A stack of two layers of electrons

Fermions with the Coulomb interaction fill parallel planes, each with density 1/(πr_s²) and a neutralizing background in that plane, with no tunnelling. In Hartree units, we bound the ground-state energy per particle, ε, for d = 0.4, 1 and 3.

Layer | Height z | Charge | r_s | Flavours | Principal masses
1 | 0 | −1 | 0.6 | 6 | 1
2 | d | −1 | 0.8 | 2 | 1, 2

Bounds on ε are rounded outwards (lower ones down, upper ones up). Gaps and the trial's gain come from the printed numbers.

A layer with ν flavours has kinetic energy at least t = 1/(ν m r_s²), and its Fermi sea has the exchange energy −8/(3π√ν r_s), with m the masses' geometric mean and exchange reduced by the ellipse. From above, each layer is independently a sea, a polarized sea or a crystal (a polarized determinant of Gaussians on a triangular lattice). Let x be its share of the particles.

Layer | Share x | t | Exchange | Best state | Kinetic | Potential
1 | 16/25 | 0.46296 | −0.578 | sea | 0.4630 | −0.5776
2 | 9/25 | 0.55243 | −0.745 | sea | 0.5524 | −0.7447
So Σxt = 0.49517 and ε ≤ −0.142.

From below (Onsager, Lieb–Narnhofer), smear each charge of layer i, and its background, over a ball of radius Rᵢ, and let zᵢⱼ be the layers' distances. By Newton's theorem that can only lower repulsion. The smeared energy is positive, once the self-energies 3x/(5R) are added. A sheet's potential is −2πn|z|, so unsmearing the backgrounds costs xᵢ⟨|zᵢⱼ + h − h′| − zᵢⱼ⟩/r_s,j² for each ordered pair of layers, h and h′ being heights in their balls. Within a layer that's 18xR/(35r_s²). For hollow shells 3/5 and 18/35 become 1/2 and 2/3.

d = 0.4 | 1 | 2
R | 0.57 | 0.6
R/r_s | 0.95 | 0.75
self-energy | 0.67368 | 0.36000
own background | 0.52114 | 0.17357
The overlap 1–2 (0.57 + 0.6 > 0.4) costs 0.10453. So ε ≥ 0.49517 − 1.03368 − 0.69471 − 0.10453, which certifies −1.338.

d = 1 | 1 | 2
R | 0.64 | 0.82
R/r_s | 1.1 | 1.0
self-energy | 0.60000 | 0.26341
own background | 0.58514 | 0.23721
The overlap 1–2 (0.64 + 0.82 > 1) costs 0.00447. So ε ≥ 0.49517 − 0.86341 − 0.82235 − 0.00447, which certifies −1.196.

d = 3 | 1 | 2
R | 0.65 | 0.86
R/r_s | 1.1 | 1.1
self-energy | 0.59077 | 0.25116
own background | 0.59429 | 0.24879
No two layers' balls overlap. So ε ≥ 0.49517 − 0.84193 − 0.84308, which certifies −1.190.

ε ≥ | d = 0.4 | d = 1 | d = 3
equal shells | −1.421 (R = 0.46) | −1.273 (R = 0.56) | −1.272 (R = 0.57)
unequal shells | −1.420 | −1.260 | −1.257
unequal balls | −1.338 | −1.196 | −1.190
best gap/0.637, the trial's gain over Σxt | 188% | 165% | 165%